Choosing moments to bound the energy of a C₁₂H₁₂ hydrocarbon with one hexagon in the Hubbard model

The molecule is C₁₂H₁₂, with the SMILES C=CC(C=C)=C1C=CC(=C)C=C1. Its 12 carbons, numbered in that order, have one π orbital each, and the 12 bonds are 1–2–3–4–5, 6–7–8–9–10, 11–12, 3–6, 6–12 and 9–11. The Hamiltonian is H = −t Σ hᵢⱼ + U Σ nᵢ↑nᵢ↓, where hᵢⱼ = Σσ (c†ᵢσ cⱼσ + h.c.) hops along a bond. Here t = 1 and U = 1, so energies are in units of t.

E₀ is the lowest energy of this finite lattice model with 12 π electrons. Which of 10 families of constraints raise a lower bound on it most cheaply?

Bounds are rounded outwards (lower ones down, upper ones up). Unless stated otherwise, gaps and percentages come from the printed numbers.

The Hückel levels are ±2.267, ±1.844, ±1.191, ±1 (twice) and ±0.201, so 12 free electrons close a shell below a gap of 0.402, at a total of −15.01. With the interaction, the best determinant found gives E₀ ≤ −12.0065, and a Lanczos vector of spin 0 over 853,776 determinants gives E₀ ≤ −12.2642. Their difference, 0.2577, serves as the correlation energy.

A ground state makes the matrix ⟨A†B⟩ positive semidefinite for A, B in any list of operators, and has ⟨A†(Σnᵢ − 12)⟩ = 0, so the least ⟨H⟩ under these conditions is a lower bound. The first list has 1, cᵢσ, nᵢ, nᵢ↑nᵢ↓, cᵢ↑cᵢ↓, the spins Sᵢ and their adjoints. Averaging over spin rotations, particle–hole conjugation and the four permutations of the atoms that preserve H leaves 162 unknown moments, and the bound is −15.0066, which up to rounding is no better than dropping the interaction. No state has the optimal moments found. They make atom 9 empty, single and double with probabilities p₀ = 0.000, p₁ = 1.000 and p₂ = 0.000, for which Cauchy–Schwarz limits √(⟨h₈₉⟩² + ⟨h₉,₁₀⟩² + ⟨h₉,₁₁⟩²) to √(8p₁)(√p₀ + √p₂) = 0.00, yet they have √(0.942² + 1.456² + 0.942²) = 1.97.

At atom 3 the equations of motion are
  [c₃↑, H] = −c₂↑ − c₄↑ − c₆↑ + n₃↓c₃↑,
  [n₃↓c₃↑, H] = n₃↓c₃↑ − (n₃↓c₂↑ − S⁻₃c₂↓ + c†₂↓c₃↑c₃↓) − (n₃↓c₄↑ − S⁻₃c₄↓ + c†₄↓c₃↑c₃↓) − (n₃↓c₆↑ − S⁻₃c₆↓ + c†₆↓c₃↑c₃↓).
They suggest some of these 10 candidates, each taken together with adjoints, spin-rotated images and i ↔ j:
- Hubbard operators: nᵢ↓cᵢ↑ on the 12 atoms
- bond hops: c†ᵢσ cⱼσ′ on the 12 bonds
- bond pairs: cᵢσ cⱼσ′ on the 12 bonds
- spin-dressed electrons: Sᶻᵢcⱼ↑ + S⁻ᵢcⱼ↓ on the 12 bonds
- charge-dressed electrons: nᵢcⱼ↑ on the 12 bonds
- exchange operators: Sᵢ·Sⱼ on the 12 bonds
- assisted hops: Σσ (nᵢ,−σ − ½)c†ᵢσ cⱼσ on the 12 bonds
- distant spin dressings: Sᶻᵢcₖ↑ + S⁻ᵢcₖ↓ on the 15 pairs i, k two bonds apart
- distant pairs: cᵢσ cₖσ′ on the 15 pairs i, k two bonds apart
- three-site density matrices: ρ ⪰ 0 on the 15 connected triples

Each round tries every candidate left. The table gives the share of the remaining gap that it closes, and in brackets the moments that it adds. Of those that close at least 2% and a third of the round's largest share, the best per added moment is kept. A row ends when its family is kept. We stop after six rounds. Figures for sets whose bounds aren't printed use unrounded values.

candidate | round 1 | round 2 | round 3 | round 4 | round 5 | round 6
Hubbard operators | 92% (46)
bond hops | 78% (163) | 0% (163) | 5% (154) | 5% (139) | 6% (121) | 5% (121)
bond pairs | 42% (60) | 0% (60) | 0% (51) | 0% (51) | 1% (42) | 0.2% (42)
spin-dressed electrons | 0% (108) | 51% (153)
charge-dressed electrons | 60% (108) | 20% (153) | 16% (233) | 11% (316) | 16% (277)
exchange operators | 0% (82) | 0% (82) | 0% (82) | 0% (82) | 0% (58) | 0% (58)
assisted hops | 41% (326) | 0% (319) | 0% (319) | 0% (319) | 0% (238) | 0% (238)
distant spin dressings | 0% (138) | 43% (198) | 51% (313)
distant pairs | 0% (172) | 0% (157) | 0.1% (157) | 0% (142) | 0% (133) | 0% (133)
three-site density matrices | 67% (292) | 12% (270) | 17% (231) | 9% (216)

round | added | moments | largest block | seconds for the kept set | E₀ ≥ | gap/correlation energy
1 | Hubbard operators | 208 | 16 | 0.1 | −12.4826 | 85%
2 | spin-dressed electrons | 361 | 30 | 0.2 | −12.3709 | 41%
3 | distant spin dressings | 674 | 45 | 0.5 | −12.3163 | 20%
4 | three-site density matrices | 890 | 45 | 1.3 | −12.3117 | 18%
5 | charge-dressed electrons | 1167 | 59 | 3.1 | −12.3040 | 15%
6 | bond hops | 1288 | 59 | 3.5 | −12.3022 | 15%

The spin-dressed electrons work together with the Hubbard operators: they raise the bound by under 0.001 in round 1, but by 0.1117 in round 2. Once the Hubbard operators are in, the gain from bond hops falls from 2.126 to under 0.001. Leaving one family out of the final set multiplies its gap by 3.4 (Hubbard operators), 1.99 (spin-dressed electrons), 1.95 (distant spin dressings), 1.18 (three-site density matrices), 1.17 (charge-dressed electrons) and 1.05 (bond hops).

Here are some uncertified moments of the optima found, beside the symmetry-averaged trial state's. Spin correlations are left out where the energy needn't fix them yet.

moment | round 1 | round 2 | round 6 | trial state
⟨n₁↑n₁↓⟩ | 0.153 | 0.173 | 0.184 | 0.191
⟨n₂↑n₂↓⟩ | 0.199 | 0.205 | 0.207 | 0.209
⟨n₃↑n₃↓⟩ | 0.174 | 0.197 | 0.212 | 0.217
⟨n₆↑n₆↓⟩ | 0.195 | 0.211 | 0.217 | 0.223
⟨n₇↑n₇↓⟩ | 0.192 | 0.203 | 0.208 | 0.213
⟨h₁₂⟩ | 1.645 | 1.661 | 1.670 | 1.685
⟨h₂₃⟩ | 0.975 | 0.958 | 0.947 | 0.932
⟨h₃₆⟩ | 1.018 | 1.072 | 1.108 | 1.125
⟨h₆₇⟩ | 1.055 | 1.038 | 1.016 | 1.011
⟨h₇₈⟩ | 1.479 | 1.506 | 1.527 | 1.539
⟨S₁·S₂⟩ | – | −0.350 | −0.346 | −0.348
⟨S₂·S₃⟩ | – | −0.129 | −0.110 | −0.101
⟨S₃·S₆⟩ | – | −0.158 | −0.151 | −0.148
⟨S₆·S₇⟩ | – | −0.139 | −0.123 | −0.116

The mean occupations per one-electron orbital, each rounded on its own, are:

level | round 1 | round 2 | round 6 | trial state
−2.267 | 1.994 | 1.992 | 1.990 | 1.991
−1.844 | 1.991 | 1.989 | 1.989 | 1.988
−1.191 | 1.979 | 1.982 | 1.982 | 1.983
−1.000 | 1.970 | 1.976 | 1.976 | 1.978
−0.201 | 1.626 | 1.774 | 1.852 | 1.901
0.201 | 0.374 | 0.226 | 0.148 | 0.099
1.000 | 0.030 | 0.024 | 0.024 | 0.022
1.191 | 0.021 | 0.018 | 0.018 | 0.017
1.844 | 0.009 | 0.011 | 0.011 | 0.012
2.267 | 0.006 | 0.008 | 0.010 | 0.009

With the multipliers checked in interval arithmetic, the families kept give −12.3022 ≤ E₀ ≤ −12.2642. For other values of U, here is the bracket with the first list and Hubbard operators, and the share of it that one more family closes.

U | 2 | 4 | 8 | 16
E₀ ≤ | −10.022 | −6.872 | −3.917 | −2.039
E₀ ≥ | −10.599 | −7.959 | −5.108 | −2.855
bond hops | 2% | 4% | 3% | 2%
bond pairs | 0% | 0% | 0% | 0%
spin-dressed electrons | 54% | 53% | 54% | 57%
charge-dressed electrons | 19% | 19% | 19% | 17%
exchange operators | 0% | 0% | 0% | 0%
assisted hops | 0% | 0% | 0% | 0%
distant spin dressings | 35% | 27% | 19% | 10%
distant pairs | 0% | 0% | 0% | 0%
three-site density matrices | 20% | 27% | 37% | 46%